The vertical singlet–triplet gap of 4-aminophenol, by partitioning

4-Aminophenol, C₆H₇NO, is the planar ring C(OH)–CH–CH–C(NH₂)–CH–CH, numbered 1 to 6 in that order, with O7 on C1 and N8 on C4. The ring atoms lie on a circle in the yz plane, with z pointing from its centre to C1 and numbers increasing from +z towards +y, and outside bonds are radial (120° angles within substituents, O–H turned towards the next ring atom). It has C1–C2 = 1.41, C2–C3 = 1.40, C3–C4 = 1.41, C4–C5 = 1.41, C5–C6 = 1.40, C6–C1 = 1.39, C1–O7 = 1.36, C4–N8 = 1.39, O–H = 0.97, C–H = 1.09 and N–H = 1.01 Å. Ĥ is the Coulomb Hamiltonian of 10 π electrons (48 more are frozen) in 8 orbitals: π₁² π₂² π₃² π₄² π₅² of Hartree–Fock (RHF) in cc-pVDZ, and the 3 virtual π combinations closest to the STO-3G space. Its rounded integrals define a finite-basis problem, not the continuum one. Energies are in mEh, with totals counted from E(RHF) = −360.609 Eh. The Fock levels are π₁ −573 (59% on O7), π₂ −513 (34% on N8), π₃ −416 (39% on N8), π₄ −335, π₅ −260, π₆ 239 (28% on C2), π₇ 272 (34% on C4) and π₈ 476 (19% on C4). Percentages are uncertified weights of orbitals on atoms and, below, of vectors in excitations i → a of the RHF determinant (only the largest are listed). The active orbitals are then relaxed to minimize the mean energy of the two states below (CASSCF), and keep their names.

Bound G = E(triplet) − E(singlet) between the lowest states of each spin in these orbitals (labels in Cs), from growing sets of perturbatively selected configurations. Bounds are rounded outwards. Widths are taken from the printed bounds; other table entries, intermediate steps and diagnostics use unrounded values.

As an exception, the bounds on G come from the printed bounds on the two energies. The Ritz bound U is rounded up.

Each set starts from the heaviest configuration in its spin's lowest state, as found by an untimed diagonalization. The kept configurations give a Ritz bound U, with residual r. Replacing Ĥ's block among the others by anything smaller gives a lower bound, as a small Schur complement. Two choices are a flat floor q, and a scaled diagonal U + κ(D − U), with D each configuration's mean energy. The best q and κ are found from that whole block, and proved by Cholesky factorizations. For small r, the scaled bound is usually about U − e₂/κ, where e₂ = Σr²/(D − U) is the second-order correction.

The singlet (1176 ¹A′ states) starts from RHF's occupations. Its largest second-order terms are 15.2 (π₄ π₅ → π₆ π₇), 11.0 (π₄² → π₆²) and 7.72 (π₅² → π₇²). With a residual norm of 222.63 and q = 101, the flat bound is 51.55 − √(49.45² + 222.63²) ≈ −176.6.
kept | ms | U | ‖r‖ | q | flat bound | e₂ | κ | scaled bound | state that limits κ
1 | 480 | 2.1 | 223 | 101 | −176.6 | 67.9 | 0.22 | −151.2 | 43% π₅ → π₆
6 | 450 | −31.1 | 186 | 101 | −176.9 | 33.1 | 0.27 | −130.2 | 40% π₅ → π₆
24 | 440 | −52.9 | 137 | 101 | −150.4 | 15.1 | 0.30 | −103.2 | 38% π₅ → π₆
81 | 450 | −67.2 | 66.1 | 103 | −113.6 | 2.80 | 0.32 | −78.5 | 37% π₅ → π₆
220 | 480 | −70.0 | 33.6 | 143 | −98.6 | 0.626 | 0.42 | −71.7 | 38% π₅ → π₆
529 | 920 | −70.731 | 8.07 | 526 | −70.854 | 0.0317 | 0.63 | −70.786 | 3.6% π₁ π₃ π₅ → π₆ π₇²
With 220 kept, the scaled bound is 0.93 under the uncertified −70.766, and the flat one 28. Plain U − e₂ is no bound: with 1 kept it gives −65.8, above that −70.766.

The triplet (1512 ³A′ states) starts from π₅ → π₇. Left outside is a state that is 49% π₅ → π₆, too low for a useful κ. With a residual norm of 226.46 and q = 89, the flat bound is 132.35 − √(43.35² + 226.46²) ≈ −98.3.
kept | ms | U | ‖r‖ | q | flat bound | e₂ | κ | scaled bound | state that limits κ
1 | 800 | 175.7 | 226 | 89 | −98.3 | – | – | – | 49% π₅ → π₆
7 | 1100 | 138.9 | 211 | 181 | −53.2 | 61.2 | 0.12 | −31.4 | 35% π₃ → π₆
26 | 950 | 102.0 | 163 | 182 | −38.2 | 26.5 | 0.20 | 3.3 | 31% π₃ → π₆
97 | 980 | 78.3 | 106 | 252 | 0.3 | 8.32 | 0.33 | 32.5 | 19% π₄ → π₈
274 | 990 | 69.8 | 51.5 | 330 | 42.6 | 1.66 | 0.41 | 63.8 | 11% π₅² → π₆ π₇
682 | 1800 | 67.75 | 16.2 | 408 | 65.99 | 0.151 | 0.63 | 67.44 | 5.0% π₁² π₄ π₅ → π₆² π₇²
With 274 kept, the scaled bound is 3.8 under the uncertified 67.556, and the flat one 25. Plain U − e₂ is no bound: with 7 kept it gives 77.7, above that 67.556. Ignoring the signs outside the kept 274, as Gershgorin's discs do, would cut κ from 0.41 to −0.92.

Row by row, with the better lower bound, G lies in [−100.4, 326.9], [−0.3, 269.1], [56.2, 205.2], [99.7, 156.8], [133.8, 141.5] and [138.171, 138.536]. The last is [3.7598, 3.7698] eV, with a width of 0.26% of the uncertified |G| = 138.3 mEh. In this space the singlet is lower, as row 3 is the first to show.